The ground-state spin of Cr₆Ni as a ring of 6 with one edge capped

Sites 1…6 are Cr³⁺ (s = 3/2); site 7 is Ni²⁺ (s = 1). H = Σ J Sᵢ·Sⱼ over 8 bonds (model values, cm⁻¹):
J = 16 on 1–7, 2–7
J = 8 on 1–2, 1–6, 2–3, 3–4, 4–5, 5–6
Without diagonalizing, which total spin from 0 to 10 has the least energy E(S)? M is the total Sᶻ.

Bounds are rounded outwards (lower ones down, upper ones up) unless marked “about”. Differences and the percentage come from the printed bounds.

Lieb–Mattis fails on the loop 1–2–7–1, with its 3 antiferromagnetic bonds. A best collinear state turns 2, 4, 6 down and frustrates 1–7, for an energy −156 + 2×24 = −108 and |M| = 1.

S(A) sums the spins on the sites A, and a ⊗ b → c gives the sizes of two spins and of their sum. In a coupled state Sᵢ acts as gᵢS(A) (projection theorem), with g = 1 at first. Joining A to B adds the energy K times the product S(A)·S(B), where K = Σ J gᵢgⱼ over the bonds between them:
  Align S(4,6) to 3: g = 1/2.
  S₁ with S₇, 3/2 ⊗ 1 → 3/2: product (3.75 − 3.75 − 2)/2 = −1, K = 16, energy −16; g scales by (3.75 − 1)/3.75 = 11/15 and 4/15.
  S(1,7) with S₃, 3/2 ⊗ 3/2 → 3: product (12 − 3.75 − 3.75)/2 = 2.25, K = 0, energy 0; g scales by 1/2 and 1/2.
  S(1,3,7) with S₂, 3 ⊗ 3/2 → 3/2: product (3.75 − 12 − 3.75)/2 = −6, K = 8×(11/30) + 8×(1/2) + 16×(2/15) = 136/15, energy −54.4; g scales by (12 − 6)/3.75 = 8/5 and −3/5.
  S(1,2,3,7) with S₅, 3/2 ⊗ 3/2 → 3: product (12 − 3.75 − 3.75)/2 = 2.25, K = 0, energy 0; g scales by 1/2 and 1/2.
  S(1,2,3,5,7) with S(4,6), 3 ⊗ 3 → 0: product (0 − 12 − 12)/2 = −12, K = 8×(22/75)×(1/2) + 8×(2/5)×(1/2) + 2×8×(1/2)×(1/2) = 508/75, energy −81.28.
So min E ≤ −16 − 54.4 − 81.28 = −151.68, with S = 0. A matrix-product state certifies E(0) ≤ −164.91. Any sector with a lower bound above that is out.

Split H − 32M into solvable pieces, whose minima add up to a lower bound. M′ is a piece's own M:
  4 S₁·S₆ − 8M′ is least at 3/2 ⊗ 3/2 → 1: 4×(−2.75) − 8×1 = −19; likewise S₂·S₃
  8 S₃·S₄ − 16M′ is least at 3/2 ⊗ 3/2 → 1: 8×(−2.75) − 16×1 = −38; likewise S₅·S₆
  8 S₄·S₅ − 16M′ is least at 3/2 ⊗ 3/2 → 1: 8×(−2.75) − 16×1 = −38
  4 S₁·S(6,7) − 8M′ is least at 3/2 ⊗ 5/2 → 1: 4×(−5.25) − 8×1 = −29; likewise S₂·S(3,7)
  4 S₇·S(1,2) is least at 1 ⊗ 3 → 2: 4×(−4) = −16
  4 S(1,2,7)² − 16M′ is least at spin 1: 4×2 − 16×1 = −8
Bonds in several pieces get their full J: 2×4 = 8 on 1–6; 8 + 2×4 = 16 on 1–7 (and bonds equivalent by symmetry). The pieces' fields total 16 + 2×8 = 32 on 1, 2, 3, 6, 7; 2×16 = 32 on 4, 5. Subtract the squares' s(s+1) terms, 38. The sum is −2×19 − 2×38 − 38 − 2×29 − 16 − 8 − 38 = −272, so at M = S, E(S) ≥ −272 + 32S. That reaches −164.91 at S ≈ 3.35, and excludes S ≥ 4.

A moment bound minimizes ⟨H⟩ requiring only ⟨O†O⟩ ≥ 0 for spin polynomials O of a given degree (at degree 3, scalars and vectors on connected sites), and that S² acts as S(S+1) in the moments used. Optimality adds two facts about a sector's lowest state: ⟨[H, Sᵢ·Sⱼ×Sₖ]⟩ = 0, and ⟨[O, [H, O]]⟩ ≥ 0 for O = Σ c Sᵢ·Sⱼ. Certified bounds on E(S) (costs are for S = 0), with a dash where one wasn't run:
S | multiplets | degree 1 (12 moments, <0.1 s) ≥ | degree 2 (135, <0.1 s) ≥ | + optimality (135, <0.1 s) ≥ | + degree 3 (425, 0.2 s) ≥ | trial ≤
0 | 90 | −206.05 | −166.35 | −166.05 | −165.11 | −164.91
1 | 244 | −200.98 | −161.45 | −160.95 | −159.79 | −159.02
2 | 330 | −190.31 | −151.00 | – | – | –
3 | 336 | −174.31 | −134.81 | – | – | –
The spins not listed are already excluded.

Degree 1 removes none; degree 2 removes S = 1, 2 and 3. E(0) is enclosed to 0.2 cm⁻¹ (0.12% of 164.91). So the ground state has S = 0, and not the collinear 1. The lowest level of another spin lies between −159.79 + 164.91 = 5.12 and −159.02 + 165.11 = 6.09 cm⁻¹ higher. In H − hM, no higher spin crosses before h = 5.12 cm⁻¹, about 5.5 T at g = 2 (0.9337 cm⁻¹ per tesla).

Uncertified, symmetrized ⟨Sᵢ·Sⱼ⟩ at S = 0 in the last relaxation (trial state in brackets), for one bond of each symmetry class: −0.86 (−0.85) on 1–2, −2.85 (−2.85) on 1–6, −1.39 (−1.39) on 1–7, −2.83 (−2.82) on 3–4, −2.86 (−2.86) on 4–5.